The ground-state spin of Mn₉Cu₅ as a triakis octahedron

Sites 1, 3, 4, 6, 7, 8, 10, 12, 14 are Mn²⁺ (s = 5/2); sites 2, 5, 9, 11, 13 are Cu²⁺ (s = 1/2). H = Σ J Sᵢ·Sⱼ over 36 bonds (model values, cm⁻¹):
J = 30 on the path 8–9–…–13, 1–2, 2–3, 2–4, 2–6, 2–7, 2–8, 2–12, 2–14, 4–5, 4–13, 5–6, 5–10, 6–9, 8–11, 10–13
J = 6 on 1–4, 1–12, 3–4, 3–6, 4–6, 4–10, 4–12, 6–7, 6–8, 6–10, 7–8, 8–10, 8–12, 8–14, 10–12, 12–14
Without diagonalizing, which total spin from 0 to 25 has the least energy E(S)? M is the total Sᶻ.

Bounds are rounded outwards (lower ones down, upper ones up). Differences and the percentage come from the printed bounds.

Lieb–Mattis fails on the loop 1–2–4–1, with its 3 antiferromagnetic bonds. A best collinear state turns 2, 4, 8, 10 down and frustrates 12 bonds, for an energy −1350 + 2×450 = −450 and |M| = 9. Others tie with it at |M| = 0, 1, 2, 3, 4, 5, 6, 7 and 10.

S(A) sums the spins on the sites A, and a ⊗ b → c gives the sizes of two spins and of their sum. In a coupled state Sᵢ acts as gᵢS(A) (projection theorem), with g = 1 at first. Joining A to B adds the energy K times the product S(A)·S(B), where K = Σ J gᵢgⱼ over the bonds between them:
  Align S(1,11,13,14) to 6: g = 1/12 for s = 1/2 and 5/12 for s = 5/2.
  Align S(2,10) to 3: g = 1/6 for s = 1/2 and 5/6 for s = 5/2.
  Align S(3,5,7,9) to 6: g = 1/12 for s = 1/2 and 5/12 for s = 5/2.
  Align S(4,8) to 5: g = 1/2.
  S(1,11,13,14) with S₁₂, 6 ⊗ 5/2 → 7/2: product (15.75 − 42 − 8.75)/2 = −17.5, K = 2×6×(5/12) + 2×30×(1/12) = 10, energy −175; g scales by (42 − 17.5)/15.75 = 14/9 and −5/9.
  S(3,5,7,9) with S₆, 6 ⊗ 5/2 → 7/2: product (15.75 − 42 − 8.75)/2 = −17.5, K = 2×6×(5/12) + 2×30×(1/12) = 10, energy −175; g scales by (42 − 17.5)/15.75 = 14/9 and −5/9.
  S(1,11,12,13,14) with S(3,5,6,7,9), 7/2 ⊗ 7/2 → 7: product (56 − 15.75 − 15.75)/2 = 12.25, K = 0, energy 0; g scales by 1/2 and 1/2.
  S(1,3,5,6,7,9,11,12,13,14) with S(4,8), 7 ⊗ 5 → 6: product (42 − 56 − 30)/2 = −22, K = 4×6×(35/108)×(1/2) + 4×30×(7/108)×(1/2) + 4×6×(−5/18)×(1/2) = 40/9, energy −880/9; g scales by (56 − 22)/42 = 17/21 and 4/21.
  S(1,3…9,11,12,13,14) with S(2,10), 6 ⊗ 3 → 3: product (12 − 42 − 12)/2 = −21, K = 4×30×(1/6)×(85/324) + 2×30×(2/21)×(1/6) + 2×6×(2/21)×(5/6) + 4×30×(17/324)×(5/6) + 2×30×(−85/378)×(1/6) + 2×6×(−85/378)×(5/6) = 640/81, energy −4480/27.
So min E ≤ −2×175 − 880/9 − 4480/27 = −16570/27, with S = 3. A matrix-product state certifies E(3) ≤ −651.42. Any sector with a lower bound above that is out.

Split H − 121.5M into solvable pieces and their symmetry images, whose minima add up to a lower bound. M′ is a piece's own M:
  5 S₂·S(1,3,7,14) − 52.5M′ is least at 1/2 ⊗ 10 → 19/2: 5×(−5.5) − 52.5×(19/2) = −526.25
  2 S₂·S(1,3,4,6,7,8,12) is least at 1/2 ⊗ 35/2 → 17: 2×(−9.25) = −18.5 [4 images]
  16 S₂·S(1,3,4,6,7,8,12,14) is least at 1/2 ⊗ 20 → 39/2: 16×(−10.5) = −168
  3 S₄·S(1,3) − 22.5M′ is least at 5/2 ⊗ 5 → 13/2: 3×5 − 22.5×(13/2) = −131.25; likewise S₆·S(3,7), S₈·S(7,14) and S₁₂·S(1,14)
  11 S₄·S(5,13) − 27M′ is least at 5/2 ⊗ 1 → 3/2: 11×(−3.5) − 27×(3/2) = −79; likewise S₆·S(5,9), S₈·S(9,11) and S₁₂·S(11,13)
  9 S₅·S(4,6) is least at 1/2 ⊗ 5 → 9/2: 9×(−3) = −27; likewise S₉·S(6,8), S₁₁·S(8,12) and S₁₃·S(4,12)
  7 S₅·S(4,6,10) is least at 1/2 ⊗ 15/2 → 7: 7×(−4.25) = −29.75; likewise S₉·S(6,8,10), S₁₁·S(8,10,12) and S₁₃·S(4,10,12)
  20 S₁₀·S(5,9,11,13) − 49.5M′ is least at 5/2 ⊗ 2 → 3/2: 20×(−5.5) − 49.5×(3/2) = −184.25
  1.5 S(1,2,4,12)² − 18M′ is least at spin 5: 1.5×30 − 18×5 = −45; likewise S(2,3,4,6)², S(2,6,7,8)² and S(2,8,12,14)²
  1.5 S(4,5,6,10)² − 18M′ is least at spin 5: 1.5×30 − 18×5 = −45; likewise S(4,10,12,13)², S(6,8,9,10)² and S(8,10,11,12)²
Bonds in several pieces get their full J: 16 + 5 + 3 + 3×2 = 30 on 1–2; 2×3 = 6 on 1–4, 4–6, 4–10; 16 + 2×3 + 4×2 = 30 on 2–4; 11 + 9 + 7 + 3 = 30 on 4–5; 20 + 7 + 3 = 30 on 5–10 (and bonds equivalent by symmetry). The pieces' fields total 52.5 + 2×22.5 + 18 = 115.5 on 1, 3, 7, 14; 52.5 + 4×18 = 124.5 on 2; 27 + 22.5 + 4×18 = 121.5 on 4, 6, 8, 12; 49.5 + 2×27 + 18 = 121.5 on 5, 9, 11, 13; 49.5 + 4×18 = 121.5 on 10. The field missing or in excess on single spins costs at most 4×6×(5/2) + 3×(1/2) = 61.5. Subtract the squares' s(s+1) terms, 324. The sum is −526.25 − 4×18.5 − 168 − 4×131.25 − 4×79 − 4×27 − 4×29.75 − 184.25 − 4×45 − 4×45 − 61.5 − 324 = −2766, so at M = S, E(S) ≥ −2766 + 121.5S. That reaches −651.42 at S ≈ 17.40, and excludes S ≥ 18.

A moment bound minimizes ⟨H⟩ requiring only ⟨O†O⟩ ≥ 0 for spin polynomials O of a given degree, and that S² acts as S(S+1) in the moments used. Optimality adds two facts about a sector's lowest state: ⟨[H, Sᵢ·Sⱼ×Sₖ]⟩ = 0, and ⟨[O, [H, O]]⟩ ≥ 0 for O = Σ c Sᵢ·Sⱼ. Certified bounds on E(S) (costs are for S = 3), with a dash where one wasn't run:
S | multiplets | degree 1 (20 moments, <0.1 s) ≥ | degree 2 (562, 0.9 s) ≥ | + optimality (562, 1 s) ≥ | trial ≤
0 | 407,637 | −955.90 | −643.92 | – | –
1 | 1,183,745 | −992.06 | −655.94 | −654.50 | −642.58
2 | 1,848,275 | −1009.87 | −664.34 | −662.72 | −650.24
3 | 2,345,455 | −1021.53 | −666.45 | −665.02 | −651.42
4 | 2,643,639 | −1029.07 | −666.53 | −665.20 | −648.70
5 | 2,738,075 | −1033.33 | −666.07 | −664.59 | −649.92
6 | 2,648,731 | −1034.93 | −664.00 | −662.50 | −647.91
7 | 2,414,215 | −1035.01 | −659.54 | −657.90 | −641.94
8 | 2,083,455 | −1034.97 | −651.60 | −649.90 | –
9 | 1,706,931 | −1033.17 | −639.75 | – | –
10 | 1,329,167 | −1028.24 | −623.98 | – | –
11 | 983,771 | −1019.92 | −604.28 | – | –
12 | 691,471 | −1008.08 | −580.69 | – | –
13 | 460,755 | −992.65 | −553.20 | – | –
14 | 290,303 | −973.59 | −521.77 | – | –
15 | 172,315 | −950.88 | −486.23 | – | –
16 | 95,875 | −924.47 | −446.21 | – | –
17 | 49,671 | −894.35 | −401.20 | – | –
The spins not listed are already excluded.

Degree 1 removes none; degree 2 removes S = 0 and 9 to 17; optimality removes S = 8. E(3) is enclosed to 13.6 cm⁻¹ (2.1% of 651.42). The bounds don't decide among S = 1 to 7. The trial energy for S = 2 is 1.18 cm⁻¹ above that for 3, and E(2) is enclosed to 12.48.

Uncertified mean ⟨Sᶻᵢ⟩ at M = S = 3 in the last relaxation (trial state in brackets): 1.59 (1.73) on {1,3,7,14}, −0.28 (−0.29) on {2}, −0.87 (−0.93) on {4,6,8,12}, 0.19 (0.26) on {5,9,11,13}, −0.34 (−0.93) on {10}. Over all sites they add up to M, apart from rounding.